Exactly solvable pieces for the mixed-spin (1/2, 3/2) Heisenberg model on the bond-decorated square-octagon lattice, J = (1, 2/3)

Spins 1/2 (A and C sites) and 3/2 (B sites) sit on the infinite square-octagon lattice with an extra site on every bond. Its 2D cell has ten sites (A1 to A4, B1 to B4, C1, C2), and C1(0,1) is C1 shifted by (0,1) cells. Each cell's twelve bonds form two symmetry classes:
class 1, J₁ = 1: A1–B1, A1–B2, A2–B1, A2–B3, A3–B3, A3–B4, A4–B2, A4–B4 (making octagons)
class 2, J₂ = 2/3: A1–C1, A2–C2, A3–C1(0,1), A4–C2(1,0) (making three-site paths)
H = Σ J Sᵢ·Sⱼ counts each bond once, with ħ = 1. Bound the ground-state energy per site, e.

Decimal bounds are rounded outwards (lower ones down, upper ones up). Gaps and percentages come from the printed numbers.

Let cₖ be the mean of ⟨S·S⟩ over class k. The classes have 4/5 and 2/5 bonds per site, so e = (4/5)c₁ + (4/15)c₂. An operator inequality on a small piece, averaged over its symmetry copies, constrains c₁ and c₂ in any state. Minimizing e under such constraints gives a lower bound. A piece's sites are numbered as listed, and a sum of spins shares its letter with its quantum number.

Single bonds allow −5/4 ≤ c₁ ≤ 3/4 for spins 1/2 and 3/2 and −3/4 ≤ c₂ ≤ 1/4 for spins 1/2 and 1/2, so e ≥ −6/5, with the optimum c = (−5/4, −3/4).

Stars.
(a) On the two-arm star {A1, B1, B2}, K = S₂+S₃ and T = S₁+K give S₁·K = (1/2)T(T+1) − (1/2)K(K+1) − 3/8, with minimum −2 at (K, T) = (3, 5/2) (next −3/2 at (2, 3/2), then −1 at (1, 1/2)). Its two bonds of class 1 give 2c₁ ≥ −2, which the last optimum's −5/2 violates.
(b) On the three-arm star {A1, C1, B1, B2}, K = S₂+S₃+S₄ and T = S₁+K give S₁·K = (1/2)T(T+1) − (1/2)K(K+1) − 3/8, with minimum −9/4 at (K, T) = (7/2, 3) (next −7/4 at (5/2, 2), then −5/4 at (3/2, 1)). Its bonds 1–3, 1–4 (class 1) and 1–2 (class 2) give 2c₁ + c₂ ≥ −9/4, which the last optimum's −13/4 violates.
By (a) and (b), e = (2/15)(2c₁) + (4/15)(2c₁ + c₂) ≥ −4/15 − 3/5 = −13/15, now at c = (−1, −1/4).

Trial states give upper bounds.
Put B1, B2, B3, B4, C1 and C2 down and A1, A2, A3 and A4 up in every cell. Then 8 of 8 and 4 of 4 bonds are antiparallel, so c = (−3/4, −1/4) and e ≤ −2/3 < −0.6666.
On each antiparallel bond, with i up and j down, now apply exp(−2iθ SˣᵢSʸⱼ), and write s = sin θ, u = cos θ. These gates commute, and a partner of spin S shortens a site's mean spin by u^(2S). Summing 2S over a site's partners gives m = 7 (A1, A2, A3, A4) and 2 (B1, B2, B3, B4, C1, C2). With g = uᵐ⁻¹, a gated bond's ⟨S·S⟩ is multiplied by gᵢgⱼ + s(gᵢ + gⱼ):
  c₁ = −(3/4)u⁷ − (3/4)su − (3/4)su⁶
  c₂ = −(1/4)u⁷ − (1/4)su − (1/4)su⁶
At s = 0.24, c ≈ (−0.9348, −0.3116) and e ≤ −0.8309.

Each row keeps the pieces above it, except in the last column. Gaps run from the exact fractions above to the −0.8309 of the gated state, relative to its magnitude.
pieces added | inequalities kept for these pieces (the strongest for each left side) | e ≥ | gap | e ≥ from these and single bonds
single bonds | 4 | −1.2000 | 44% | −1.2000
stars | 4 | −0.8667 | 4.3% | −0.8667
Of the inequalities kept in all rows together, two aren't printed above, as no bound in the table needs them.

So −0.8667 ≤ e ≤ −0.8309. The gated state leaves slack 0.1304 in (a) and 0.0688 in (b). Multiplied by 2/15 and 4/15, that is 49% and 51% of the gap of 0.0358. With e ≤ −0.8309, the inequalities above force −1.000 ≤ c₁ ≤ −0.865; −0.519 ≤ c₂ ≤ −0.115. Separable pairs have c₁ ≥ −3/4, so there are entangled bonds in class 1.

Varying J₂ alone also uses:
  2c₂ ≥ −1, from equal weights on the two-arm star {C1, A1, A3(0,−1)}
The bound is then a broken line:
J₂ | optimal c | e ≥
0 to 1 | (−1, −1/4) | −4/5 − (1/10)J₂
1 to 2 | (−7/8, −1/2) | −7/10 − (1/5)J₂